Completing the square for a linear-plus-quadratic potential on the line

(a) A particle on the line has H = −d²/dx² + V with V = x²/4 + |x| (ħ²/2m = 1). E₀ is its lowest energy among odd states. Bound E₀ from below by factorizing H, and from above by a trial state.
(b) As in (a), with V = x² + |x|.
(c) As in (a), with V = 2x² + |x|.

Bounds are rounded outwards (lower ones down, upper ones up). Gaps, and the percentages by which bounds miss, come from the rounded numbers as printed.

(a) Writing ψ = xf(|x|) makes f a radial function in 3 dimensions, with ∇²f = f″ + 2f′/x and weight x². Below, x stands for |x|.

For real W(x), integrating ‖f′ + Wf‖² by parts gives H = A†A + U, with A = d/dx + W and U = V + div W − W², where div W = W′ + 2W/x (it is enough to treat f that vanish near x = 0). As A†A ≥ 0, E₀ ≥ inf U, and a number lies under U if the difference can be written with no negative term.

With W = a, U = x²/4 + x − a² + 2a/x, and inf U is largest near a = 0.917. For W = 1,
  div W = 2/x and W² = 1
  U = x²/4 + x − 1 + 2/x
  x(U − 11/5) = x³/4 + x² − 16x/5 + 2 = (x − 1)²(x/4 + 39/80) + (81/80)(x − 11/9)² ≥ 0
so E₀ ≥ 11/5 = 2.2.

With W = bx + a, U = (1/4 − b²)x² + (1 − 2ab)x + 3b − a² + 2a/x, and inf U is largest near a = 0.372 and b = 0.500. For W = x/2 + 1/3,
  div W = 3/2 + 2/(3x) and W² = x²/4 + x/3 + 1/9
  U = 2x/3 + 25/18 + 2/(3x)
  x(U − 49/18) = 2x²/3 − 4x/3 + 2/3 = (2/3)(x − 1)² ≥ 0
so E₀ ≥ 49/18 > 2.722.

Upper bound. The mean energy of any trial state is at least E₀. The state f = e^(−a²x²/2) has ⟨xⁿ⁺²⟩/⟨xⁿ⟩ = (n + 3)/(2a²) and ⟨x⟩ = 2/(√π·a), and kinetic energy 3a²/2. So ⟨H⟩ = 3a²/2 + 3/(8a²) + 2/(√π·a), which has a minimum near a = 0.872, and a = 7/8 gives E₀ ≤ 147/128 + 24/49 + 16/(7√π) < 2.928.

So 2.722 ≤ E₀ ≤ 2.928, a gap of 7.0% of the height above the bottom of the well. Numerically (uncertified) E₀ ≈ 2.9248. On the same scale the lower bounds 2.200 and 2.722 miss it by 25% and 6.9%, and the upper by 0.11%. In the numerical state, and for the last W, ⟨A†A⟩ makes up 5% of E₀ − 49/18 and ⟨U − 49/18⟩ the other 95%.

(b) With W = ax, U = (1 − a²)x² + x + 3a, and inf U is largest near a = 1.00. For W = x,
  div W = 3 and W² = x²
  U = x + 3
  U − 3 = x ≥ 0
so E₀ ≥ 3.

With W = bx + a, U = (1 − b²)x² + (1 − 2ab)x + 3b − a² + 2a/x, and inf U is largest near a = 0.222 and b = 1.00. For W = x + 1/4,
  div W = 3 + 1/(2x) and W² = x² + x/2 + 1/16
  U = x/2 + 47/16 + 1/(2x)
  x(U − 63/16) = x²/2 − x + 1/2 = (1/2)(x − 1)² ≥ 0
so E₀ ≥ 63/16 = 3.9375.

Upper bound. The state f = e^(−a²x²/2) has ⟨xⁿ⁺²⟩/⟨xⁿ⟩ = (n + 3)/(2a²) and ⟨x⟩ = 2/(√π·a), and kinetic energy 3a²/2. So ⟨H⟩ = 3a²/2 + 3/(2a²) + 2/(√π·a), which has a minimum near a = 1.09, and a = 11/10 gives E₀ ≤ 363/200 + 150/121 + 20/(11√π) < 4.0805.

So 3.9375 ≤ E₀ ≤ 4.0805, a gap of 3.5% of the height above the bottom of the well. Numerically (uncertified) E₀ ≈ 4.07871. On the same scale the lower bounds 3.0000 and 3.9375 miss it by 26% and 3.5%, and the upper by 0.044%. In the numerical state, and for the last W, ⟨A†A⟩ makes up 3% of E₀ − 63/16 and ⟨U − 63/16⟩ the other 97%.

(c) With W = ax, U = (2 − a²)x² + x + 3a, and inf U is largest near a = 1.41. For W = 7x/5,
  div W = 21/5 and W² = 49x²/25
  U = x²/25 + x + 21/5
  U − 21/5 = x²/25 + x ≥ 0
so E₀ ≥ 21/5 = 4.2.

With W = bx + a, U = (2 − b²)x² + (1 − 2ab)x + 3b − a² + 2a/x, and inf U is largest near a = 0.164 and b = 1.41. For W = 7x/5 + 7/40,
  div W = 21/5 + 7/(20x) and W² = 49x²/25 + 49x/100 + 49/1600
  U = x²/25 + 51x/100 + 6671/1600 + 7/(20x)
  x(U − 126/25) = x³/25 + 51x²/100 − 1393x/1600 + 7/20 = (x − 3/4)²(x/25 + 839/8000) + (3721/8000)(x − 193/244)² ≥ 0
so E₀ ≥ 126/25 = 5.04.

Upper bound. The state f = e^(−a²x²/2) has ⟨xⁿ⁺²⟩/⟨xⁿ⟩ = (n + 3)/(2a²) and ⟨x⟩ = 2/(√π·a), and kinetic energy 3a²/2. So ⟨H⟩ = 3a²/2 + 3/a² + 2/(√π·a), which has a minimum near a = 1.25, and a = 5/4 gives E₀ ≤ 75/32 + 48/25 + 8/(5√π) < 5.1665.

So 5.0400 ≤ E₀ ≤ 5.1665, a gap of 2.4% of the height above the bottom of the well. Numerically (uncertified) E₀ ≈ 5.16571. On the same scale the lower bounds 4.2000 and 5.0400 miss it by 19% and 2.4%, and the upper by 0.015%. In the numerical state, and for the last W, ⟨A†A⟩ makes up 2% of E₀ − 126/25 and ⟨U − 126/25⟩ the other 98%.